Quantum bond vibrations in a C₁₈H₁₄ skeleton with two five-membered rings and one six-membered ring

In a Su–Schrieffer–Heeger model without Coulomb terms, 18 π electrons in all, each of spin ½, move on 18 carbon atoms, bonded along 1–2–3–4–5–6–7–8–9–10–11–12–13–8, 5–18–17–7, 9–16–15–14–10. The one-electron matrix h has −t on each of the 20 bonds, and each t is the coordinate of its own untruncated oscillator, with the potential (t − 1)²/κ and the quantum ω. In units of an unstrained bond's hopping, κ = 0.6 and ω = 0.1. Enclose the ground energy E, counted from the free oscillators' zero-point energy.

Bounds are rounded outwards (lower ones down, upper ones up), and both terms of a bond's energy are rounded so as to lower it. The tables' gaps come from the printed numbers.

At t = 1, det(x + h) = (x² + x − 1)(x¹⁶ − x¹⁵ − 18x¹⁴ + 17x¹³ + 128x¹² − 115x¹¹ − 460x¹⁰ + 397x⁹ + 885x⁸ − 742x⁷ − 882x⁶ + 732x⁵ + 392x⁴ − 340x³ − 43x² + 55x − 7). The occupied Hückel levels are −2.445, −2.168, −1.717, −1.528, −1.321, −0.925, −0.735, −0.618, −0.373, which before rounding give −23.662. A Lewis structure that doubles 1–2, 3–4, 5–6, 7–8, 9–16, 10–11, 12–13, 14–15, 17–18, at t = 1.6, gives E ≤ −9·2.6 = −23.4.

At any geometry the electrons' energy is at least −tr|X|, with X = h − μ, and tr|X| ≤ tr(A + XA⁻¹X)/2 for every matrix A > 0. That is quadratic in the t's, so H lies above a set of softened harmonic oscillators. For μ = 0 and a diagonal A, each atom adds −A/2. A bond gains −ct², with c the mean of 1/A on its two atoms, and its ground energy is −c/(1 − κc) + (ω/2)(√(1 − κc) − 1).
A = 2.1, as in McClelland's bound, gives E ≥ −18·1.05 − 20(0.6667 + 0.0078) = −32.39. Better, take A = 1.5 on the one atom with one bond, 2 on the twelve atoms with two bonds and 2.4 on the five atoms with three bonds:
one bond of type 1–2: c = 7/12, 1 − κc = 13/20, energy −0.8975 − 0.0097
seven bonds of type 2–2: c = 1/2, 1 − κc = 7/10, energy −0.7143 − 0.0082
nine bonds of type 2–3: c = 11/24, 1 − κc = 29/40, energy −0.6322 − 0.0075
three bonds of type 3–3: c = 5/12, 1 − κc = 3/4, energy −0.5556 − 0.0067
So E ≥ −(1·1.5 + 12·2 + 5·2.4)/2 − 1·0.9072 − 7·0.7225 − 9·0.6397 − 3·0.5623 = −32.1589.

From above, relaxing the bonds to t = 1 + κp, with p the bond order, moves the levels to −3.25, −2.91, −2.35, −2.12, −1.78, −1.32, −1.05, −0.91, −0.58, at an elastic cost of 4.473. From the unrounded levels, that determinant gives E ≤ −28.069, and mixing in states with one phonon and one electron–hole pair gives E ≤ −28.135 (30 ms). The unrounded levels' HOMO–LUMO gap goes from 0.195 to 0.437. The tables give upper minus lower bound relative to the upper bound's gain over Hückel, here 4.473. The choice A = |X|, with μ at the Fermi level, makes the inequality exact at one geometry. At the relaxed one its diagonal is 1.39, 1.91, 1.74, 1.78, 2.04, 1.64, 2.01, 2.05, 2.05, 2.08, 1.74, 1.83, 1.76, 1.64, 1.81, 1.62, 1.73, 1.72. The first two rows are worked above, and the last bound is a separate certificate with a full matrix A.
A | E ≥ | gap
a number | −32.39 | 95%
by number of bonds | −32.1589 | 90%
|X| with every t ≈ 1.35 | no bound: the oscillators are unstable | undefined
|X| at the relaxed geometry | no bound: the oscillators are unstable | undefined
optimized (30 ms) | −28.456 | 7.2%

The optimized A leaves frequencies of 0.36 to 0.86 times ω. Against the determinant it loses 0.387, 11% of that in the potential's minimum and 89% in zero-point energy, while the phonon admixture gains 0.066. Uncertified:
bonds | Hückel p | relaxed t | mean t in the lower bound
1–2 | 0.84 | 1.54 | 1.52
2–3 | 0.51 | 1.25 | 1.27
3–4 | 0.73 | 1.49 | 1.46
4–5 | 0.51 | 1.27 | 1.29
5–6 | 0.63 | 1.42 | 1.37
5–18 | 0.44 | 1.24 | 1.26
6–7 | 0.58 | 1.32 | 1.35
7–8 | 0.53 | 1.35 | 1.30
7–17 | 0.45 | 1.25 | 1.26
8–9 | 0.51 | 1.29 | 1.30
8–13 | 0.51 | 1.28 | 1.31
9–10 | 0.50 | 1.28 | 1.29
9–16 | 0.57 | 1.38 | 1.34
10–11 | 0.63 | 1.42 | 1.39
10–14 | 0.47 | 1.25 | 1.27
11–12 | 0.58 | 1.31 | 1.35
12–13 | 0.73 | 1.47 | 1.43
14–15 | 0.71 | 1.46 | 1.43
15–16 | 0.61 | 1.33 | 1.35
17–18 | 0.79 | 1.50 | 1.48

one change | range of relaxed t | E ≥, relaxed A | E ≥, optimized A | E ≤ | gap
ω = 0.03 | as above | unstable | −28.200 | −28.090 | 2.5%
ω = 0.3 | as above | unstable | −29.066 | −28.243 | 18%
ω = 0.5 | as above | unstable | −29.594 | −28.330 | 27%
ω = 1 | as above | unstable | −30.750 | −28.500 | 47%
κ = 0.1 | 1.04 to 1.09 | −24.480 | −24.474 | −24.404 | 9.4%
κ = 0.2 | 1.09 to 1.17 | −25.292 | −25.277 | −25.146 | 8.8%
κ = 0.3 | 1.13 to 1.26 | −26.103 | −26.074 | −25.890 | 8.3%
κ = 1.2 | 1.41 to 2.12 | unstable | −33.258 | −32.721 | 5.9%
κ = 1.5 | 1.46 to 2.42 | unstable | −35.702 | −35.078 | 5.5%